# Turning a rounded numerical certificate into a proof: 6 electrons in 4 orbitals of CrO₃ with its Cr–O4 bond stretched to 2.15 Å

CrO₃, trigonal planar at the metal, with its Cr–O4 bond stretched from 1.61 to 2.15 Å. It lies in the yz plane. Bond lengths in Å: Cr–O3 1.61. We keep 6 electrons in 4 localized RHF/def2-SVP orbitals, and freeze the other 42. Filled in the mean field: 1 = py(O4), 2 = dxz(Cr), 3 = πx(Cr–O3). Empty: 4 = px(O4). Only the repulsion integrals that round to at least 20 millihartree in size are kept, and the mean field of the others is included in h.

H = Σ h_pq E_pq + ½ Σ (pq|rs) (E_pq E_rs − δ_qr E_ps), where E_pq = a†_p↑ a_q↑ + a†_p↓ a_q↓. It is defined by these rounded integrals, in millihartree, with h_pq = h_qp and (pq|rs) = (qp|rs) = (rs|pq). Any others are zero.
h11 = −2386, h22 = −2578, h33 = −2140, h44 = −2378, h23 = −59, h24 = −15, h34 = −58
(11|11) = 805, (11|22) = 260, (11|33) = 179, (11|44) = 695, (22|22) = 757, (22|33) = 353, (22|44) = 284, (33|33) = 595, (33|44) = 194, (44|44) = 740
(14|14) = 38, (24|24) = 36
(11|24) = −77, (11|34) = 54, (22|24) = 102, (33|23) = 21, (33|24) = 33, (33|34) = −51, (44|24) = −79, (44|34) = 57

Proved bounds are rounded outwards, and the gaps between them come from the printed numbers. Means, estimates and other approximate numbers below are rounded one at a time, so a list of them can miss its exact total in the last digit, and one that shows as zero may just be small.

Let E be the lowest energy of 6 electrons with total spin 1. A numerical solver can find a sum of squares that nearly equals H − L, but its output is inexact, so it proves nothing as it stands. The aim is to repair it while giving up as little of L as possible. We keep very few digits here, so that the cost of each step shows.

## A trial state

H is small enough to diagonalize numerically, so we use the ground state and its energy to choose a short trial state, allowing up to nine configurations and 30 determinants in all. For an upper bound, mix these configurations, where |↑22↑⟩ means a†_1↑ a†_2↑ a†_2↓ a†_3↑ a†_3↓ a†_4↑ acting on the vacuum, and so on:
φ1 = |↑22↑⟩
φ2 = |↑↑22⟩
The determinant |↑22↑⟩ has the energy −2386 − 2·2578 − 2·2140 − 2378 + 757 + 595 + 2·260 + 2·179 + 695 + 4·353 + 2·284 + 2·194 − 38 − 36 = −8981. By the Slater–Condon rules, the lower triangle of ⟨φi|H + 8981|φj⟩ is
φ1: 0
φ2: 3, 300
Take ψ = 100 φ1 − φ2. Then ⟨ψ|H + 8981|ψ⟩ = −300 and ⟨ψ|ψ⟩ = 10001, so E ≤ −8981 − 300/10001 ≤ −8981.0.

## The solver's answer

Let e_pqrs = E_pq E_rs − δ_qr E_ps, n_p = E_pp and T_pq = E_pq + E_qp, with numbers in place of subscripts, as in e1123, let N count the electrons, and let S² be the square of their total spin. P_pp = a_p↓ a_p↑ and P_pq = a_q↓ a_p↑ + a_p↓ a_q↑ remove singlet pairs. R_pq = (√2 a_q↑ a_p↑, a_q↓ a_p↑ + a_q↑ a_p↓, √2 a_q↓ a_p↓) removes a triplet pair. Products of vectors are summed over their components. We give the solver a small penalty, refined over three runs, that favours using fewer operators. Here we let the solver use only the P and R and their adjoints. The solver says that H − L ≈ Σ G_XY X†Y + Z, with L = −8981.1, where
Z = (N − 6)(−510 + 319 n1 − 148 n2 − 178 n3 + 320 n4 − 38 T23 − 77 T24 + 54 T34) + 37(S² − 2)
vanishes on the states in question. G should be positive semidefinite, which would make the first part a sum of squares. It has these blocks, shown by their lower triangles.

Block 1:
P11: 170
P44: 38, 154
P24: 0, −2, 0
P34: 0, 2, 0, 0

Block 2:
P12: 0
P13: 0, 0
P14: −1, 1, 75

Block 3:
P11†: 53

Block 4:
P22†: 1109
P33†: 0, 1007
P44†: 36, 0, 2
P23†: 38, 59, 0, 368
P24†: 179, 0, 0, −27, 102
P34†: 0, −105, 2, 55, 19, 54

Block 5:
P12†: 73
P13†: 19, 47
P14†: 1, −1, 0

Block 6:
R12†: 36
R13†: 19, 10

Block 7:
R23†: 331
R24†: −27, 29
R34†: −55, 19, 17

## What is wrong with it

First, the identity isn't exact. To find the error ε = H − L − Z − Σ G X†Y, put everything in normal order, using
P_pr†P_qs = e_pqrs + e_psrq, halved for each P with two equal indices
R_pr†R_qs = e_pqrs − e_psrq
The adjoints of P and R give the same two-electron terms, along with one-electron terms and constants from their commutators. An operator and its adjoint have the same mean in a real state, so we count them together. For example, here are a few coefficients in H, less those in Z and in each block that has them:
e1122: 260 − 152.5 − 73 − 36 = −1.5
e1133: 179 − 122.5 − 47 − 10 = −0.5
e2233: 353 + 344.5 − 368 − 331 = −1.5
e3444: 114 − 108 − 4 − 4 = −2
e4444: 370 − 292.25 − 77 − 1 = −0.25
Altogether,
ε = −1.9 + 2.25 E11 + 4.25 E22 + 2.25 E33 + 0.25 E44 − 0.25 e1111 − 1.5 e1122 − 0.5 e1133 − 0.5 e1144 − 0.25 e2222 − 1.5 e2233 − 0.5 e2244 − 0.25 e3333 − 0.5 e3344 − 2 e3444 − 0.25 e4444

Second, an optimal G has eigenvalues at zero, and rounding pushes some of them below it. The blocks' lowest eigenvalues, rounded down and checked exactly, are −0.06, −0.03, 53, −0.42, −0.06, −0.03 and 0.

## The crudest repair

The mean of each E is at most 2 in size, and that of each e at most 4. Adding up the sizes of the coefficients gives ε ≥ −1.9 − 2·9 − 4·8 = −51.9. A block whose lowest eigenvalue is −η is at least −η Σ X†X, and each X†X is at most its largest eigenvalue:
block 1: Σ X†X ≤ 1 + 1 + 2 + 2 = 6
block 2: Σ X†X ≤ 2 + 2 + 2 = 6
block 4: Σ X†X ≤ 1 + 1 + 1 + 2 + 2 + 2 = 9
block 5: Σ X†X ≤ 2 + 2 + 2 = 6
block 6: Σ X†X ≤ 6 + 6 = 12
So E ≥ −8981.1 − 51.9 − 6·0.06 − 6·0.03 − 9·0.42 − 6·0.06 − 12·0.03 = −9038.04.

## Using the number of pairs

That allows every term of ε to be as bad as the limits of 2 and 4 permit, all at once, although its mean in ψ is only about 0.1. A better way is to treat ε like a Hamiltonian. For a fixed number of particles it is a constant plus a sum over pairs, with its one-particle part shared among each particle's partners. So it is at least that constant, plus the number of singlet pairs times the lowest singlet eigenvalue of that two-particle matrix, and the same for triplets. Here the electrons form 5 singlet and 10 triplet pairs, and the 2 holes 0 and 1. With the eigenvalues rounded down,
by electrons, ε ≥ −1.9 − 5·1.63 − 10·0.2 = −12.05
by holes, ε ≥ −5.9 + 4.38 = −1.52

The same method applies to the sum of the terms −η Σ X†X, whose mean in ψ is about −0.2. By electrons, it is at least −4.5 − 5·0.42 + 10·0.29 = −3.7. By holes, it is at least −0.54 + 0.18 = −0.36. So E ≥ −8981.1 − 1.52 − 0.36 = −8982.98.

## Letting the pair blocks absorb the errors

An error only matters in the directions where G is nearly zero. Elsewhere G can absorb it for nothing. The blocks of P and R are themselves a two-particle matrix for electrons, and those of their adjoints are one for holes. So add ε, and the terms −η Σ X†X of all the other blocks, to one of these before taking its lowest eigenvalues.
With blocks 1 and 2, by electrons, the sum is at least −6.4 − 5·0.48 + 10·0.09 = −7.9.
With blocks 3, 4, 5, 6 and 7, by holes, the sum is at least −6.44 + 5.26 = −1.18.
So E ≥ −8981.1 − 1.18 = −8982.28.
We try the remaining repairs only by holes.

## Raising only the cheap diagonal entries

Adding η to every diagonal entry of a block costs η times the mean of Σ X†X. It may be cheaper to raise only the entries that its negative directions need, and among those to prefer an X†X with a small mean in ψ.
In block 1 the means are about 0.00, 0.00, 1.00 and 1.00. Adding 0.1 for P24 and 0.1 for P34 makes it positive.
In block 2 the means are about 1.00, 1.00 and 0.00. Adding 0.1 for P12 and 0.1 for P13 makes it positive.
With these in place of the terms in η, the sum by holes is at least −6.7 + 5.37 = −1.33. So E ≥ −8981.1 − 1.33 = −8982.43.

## Writing out the squares instead

Another way to make a block positive is to write it as explicit squares. Complete the square on its largest diagonal entry, round the coefficients, and repeat until only rounding errors are left. Squares are positive however they are rounded, and what is left of the block joins ε.
block 1: 170|P11 + 0.22 P44|² + 146|P44 − 0.01 P24 + 0.01 P34|²
block 2: 75|P14 − 0.01 P12 + 0.01 P13|²
With no terms in η, the sum by holes is then at least −6.2164 + 5.72 = −0.4964. So E ≥ −8981.1 − 0.4964 = −8981.5964.

## What each repair costs

| repair | loss from L, in millihartree |
| --- | --- |
| adding up the sizes | 56.9 |
| counting pairs | 1.88 |
| absorbing the errors | 1.18 |
| raising only the cheap entries | 1.33 |
| writing out the squares | 0.496 |

## Result

So, rounding outwards, −8981.6 ≤ E ≤ −8981.0 is proved for this Hamiltonian. The window is 0.6 millihartree wide. Diagonalizing in floating point gives E ≈ −8981.1, which isn't part of the proof.

# The same method for 6 electrons in 4 orbitals of carbonyl selenide with its O–C bond stretched to 1.60 Å

Carbonyl selenide (COSe, SMILES O=C=[Se]), with its O–C bond stretched from 1.15 to 1.60 Å. It lies along z. We keep 6 electrons in 4 localized RHF/def2-SVP orbitals, and freeze the other 42. Filled in the mean field: 1 = s(O), 2 = px(O), 3 = py(O). Empty: 4 = σ*(O–C).

H = Σ h_pq E_pq + ½ Σ (pq|rs) (E_pq E_rs − δ_qr E_ps), where E_pq = a†_p↑ a_q↑ + a†_p↓ a_q↓. It is defined by these rounded integrals, in units of 5 millihartree, with h_pq = h_qp and (pq|rs) = (qp|rs) = (rs|pq). Any others are zero.
h11 = −882, h22 = −733, h33 = −733, h44 = −639, h14 = 2
(11|11) = 163, (11|22) = 140, (11|33) = 140, (11|44) = 126, (22|22) = 139, (22|33) = 126, (22|44) = 120, (33|33) = 139, (33|44) = 120, (44|44) = 138
(12|12) = 26, (13|13) = 26, (14|14) = 18, (23|23) = 6, (24|24) = 6, (34|34) = 6
(11|14) = −9, (22|14) = 4, (33|14) = 4, (44|14) = 11
(12|24) = 4, (13|34) = 4

Let E be the lowest energy of 6 electrons with total spin 0.

## A trial state

H is small enough to diagonalize numerically, so we use the ground state and its energy to choose a short trial state, allowing up to nine configurations and 30 determinants in all. For an upper bound, mix these configurations, where |2220⟩ means a†_1↑ a†_1↓ a†_2↑ a†_2↓ a†_3↑ a†_3↓ acting on the vacuum, and so on:
φ1 = |2220⟩
φ2 = |0222⟩
φ3 = |2202⟩ + |2022⟩
The determinant |2220⟩ has the energy −2·882 − 2·733 − 2·733 + 163 + 139 + 139 + 4·140 + 4·140 + 4·126 − 2·26 − 2·26 − 2·6 = −2747. By the Slater–Condon rules, the lower triangle of ⟨φi|H + 2747|φj⟩ is
φ1: 0
φ2: 18, 381
φ3: 12, 52, 258
Take ψ = 50 φ1 − 2 φ2 − 2 φ3. Then ⟨ψ|H + 2747|ψ⟩ = −3028 and ⟨ψ|ψ⟩ = 2512, so E ≤ −2747 − 3028/2512 ≤ −2748.20.

## The solver's answer

Here we let the solver use only the P and R and their adjoints. The solver says that H − L ≈ Σ G_XY X†Y + Z, with L = −2748.21, where
Z = (N − 6)(−72.4 − 55.5 n1 + 61.5 n2 + 61.5 n3 + 5.7 n4 + 11.8 T14) − 6 S²
vanishes on the states in question. G should be positive semidefinite, which would make the first part a sum of squares. It has these blocks, shown by their lower triangles.

Block 1:
P11: 0.2
P22: 0.2, 0.2
P33: 0.2, 0.2, 0.2
P44: 4.9, 4.5, 4.5, 117
P14: 0, 0, 0, 0.2, 0

Block 2:
P11†: 264.9
P22†: 25.8, 6.8
P33†: 25.8, 5.8, 6.8
P44†: 13.1, 1.5, 1.5, 0.7
P14†: −20.8, 4, 4, −1, 92.4

Block 3:
P12†: 75.5
P24†: −1.9, 24.9

Block 4:
P13†: 75.5
P34†: −1.9, 24.9

Block 5:
R12†: 55.5
R24†: 5.9, 24.9

Block 6:
R13†: 55.5
R34†: 5.9, 24.9

Block 7:
R14†: 80.4

## What is wrong with it

First, the identity isn't exact.
For example, here are a few coefficients in H, less those in Z and in each block that has them:
e1111: 81.5 + 51 − 0.1 − 132.45 = −0.05
e4444: 69 − 10.2 − 58.5 − 0.35 = −0.05
Altogether,
ε = 1.01 − 0.1 E11 − 0.2 E22 − 0.2 E33 − 0.1 E44 − 0.05 e1111 − 0.05 e4444

Second, an optimal G has eigenvalues at zero, and rounding pushes some of them below it. The blocks' lowest eigenvalues, rounded down and checked exactly, are −0.013, 0.037, 24.828, 24.828, 23.801, 23.801 and 80.4.

## The crudest repair

Adding up the sizes of the coefficients gives ε ≥ 1.01 − 2·0.6 − 4·0.1 = −0.59. A block whose lowest eigenvalue is −η is at least −η Σ X†X, and each X†X is at most its largest eigenvalue:
block 1: Σ X†X ≤ 1 + 1 + 1 + 1 + 2 = 6
So E ≥ −2748.21 − 0.59 − 6·0.013 = −2748.878.

## Using the number of pairs

That allows every term of ε to be as bad as the limits of 2 and 4 permit, all at once, although its mean in ψ is only about −0.09. A better way is to treat ε like a Hamiltonian. Here the electrons form 6 singlet and 9 triplet pairs, and the 2 holes 1 and 0. With the eigenvalues rounded down,
by electrons, ε ≥ 1.01 − 6·0.14 − 9·0.08 = −0.55
by holes, ε ≥ −0.39 + 0.3 = −0.09

The same method applies to the sum of the terms −η Σ X†X, whose mean in ψ is about −0.04. By electrons, it is at least −6·0.026 = −0.156. By holes, it is at least −0.078 + 0.013 = −0.065. So E ≥ −2748.21 − 0.09 − 0.065 = −2748.365.

## Letting the pair blocks absorb the errors

The blocks of P and R are themselves a two-particle matrix for electrons, and those of their adjoints are one for holes. So add ε, and the terms −η Σ X†X of all the other blocks, to one of these before taking its lowest eigenvalues.
With block 1, by electrons, the sum is at least 1.01 − 6·0.149 − 9·0.08 = −0.604.
With blocks 2, 3, 4, 5, 6 and 7, by holes, the sum is at least −0.468 + 0.376 = −0.092.
So E ≥ −2748.21 − 0.092 = −2748.302.
We try the remaining repairs only by holes.

## Raising only the cheap diagonal entries

In block 1 the means are about 1.00, 1.00, 1.00, 0.00 and 0.01. Adding 0.02 for P11 and 0.02 for P14 makes it positive.
With these in place of the terms in η, the sum by holes is at least −0.45 + 0.377 = −0.073. So E ≥ −2748.21 − 0.073 = −2748.283.

## Writing out the squares instead

block 1: 117|P44 + 0.04 P11 + 0.04 P22 + 0.04 P33|²
With no terms in η, the sum by holes is then at least −0.3516 + 0.329 = −0.0226. So E ≥ −2748.21 − 0.0226 = −2748.2326.

## What each repair costs

| repair | loss from L, in millihartree |
| --- | --- |
| adding up the sizes | 3.34 |
| counting pairs | 0.775 |
| absorbing the errors | 0.460 |
| raising only the cheap entries | 0.365 |
| writing out the squares | 0.113 |

## Result

So, rounding outwards, −2748.24 ≤ E ≤ −2748.20 is proved for this Hamiltonian. The window is 0.04 wide (about 0.20 millihartree). Diagonalizing in floating point gives E ≈ −2748.21, which isn't part of the proof.